A conformal image of the disc, of degree 3

The region is the image of |z| < 1 under f = z + z²/2 + z³/6. Bound the lowest eigenvalue λ of the continuum −∇² with a hard wall.

Bounds are rounded outwards (lower ones down, upper ones up). Gaps and percentages come from the printed bounds.

Here f′ = 1 + z + z²/2. As (1 − z)f′ = 1 − z²/2 − z³/2 has a positive real part, f is close-to-convex and so one-to-one (Kaplan). Pulled back to the disc, with z = r exp(iθ), the problem is −∇²ψ = λ|f′|²ψ. The area is π(1 + 1/2 + 1/12) ≤ 1.58334π, so with j = 2.4048255…, Faber–Krahn gives λ ≥ j²/1.58334 ≥ 3.652. The trial state 1 − r² gives λ ≤ 1/(1/6 + 1/24 + 1/240) ≤ 4.706. The torsion function solves −∇²w₁ = |f′|² term by term:

source | term of w₁ | ∫source×w₁/π
1 | (1 − r²)/4 | 11/64
r² | (1 − r⁴)/16 | 19/320
r⁴/4 | (1 − r⁶)/144 | 0.007581
2r × cos θ | (r − r³)/4 × cos θ | 5/96
r³ × cos θ | (r − r⁵)/24 × cos θ | 19/1440
r² × cos 2θ | (r² − r⁴)/12 × cos 2θ | 1/288

The last column adds up to m₁ ≤ 0.30759. The disc with the same torsional rigidity πm₁ has a lower level (Kohler-Jobin), so λ ≥ j²/√(8m₁) ≥ 3.6866. Iterate −∇²wₙ₊₁ = |f′|²wₙ exactly, with mₙ = ∫|f′|²wₙ/π and m₀ = area/π. Then wₙ has the energy m₂ₙ₋₁/m₂ₙ, an upper bound, and the variance m₂ₙ₋₂/m₂ₙ − (m₂ₙ₋₁/m₂ₙ)². From below, Payne–Rayner's (∫ψ)² ≥ (4π/λ)∫ψ² gives λ²ⁿ⁺¹ ≥ 4/m₂ₙ, and Temple can use λ₂ ≥ 7.3, twice Faber–Krahn's bound (Krahn–Szegő).

n | m₂ₙ₋₁ | m₂ₙ | variance | Payne–Rayner | Temple | upper | Temple's gap/upper | time so far
1 | 0.3075810 | 0.07976479 | 4.981 | 3.6876 | 2.409 | 3.8561 | 38% | <1 ms
2 | 0.02134569 | 0.005742111 | 0.072 | 3.7033 | 3.697 | 3.718 | 0.56% | 4 ms
3 | 0.001546168 | 0.0004164142 | 0.00266 | 3.7062 | 3.71231 | 3.71306 | 0.020% | 10 ms

The best mixtures of the first two, three and four iterates put λ in [3.7039, 3.7137], [3.712833, 3.712873] and [3.712868, 3.712869]. Against the last upper bound, Faber–Krahn is 1.6% too low, and Kohler-Jobin 0.71%.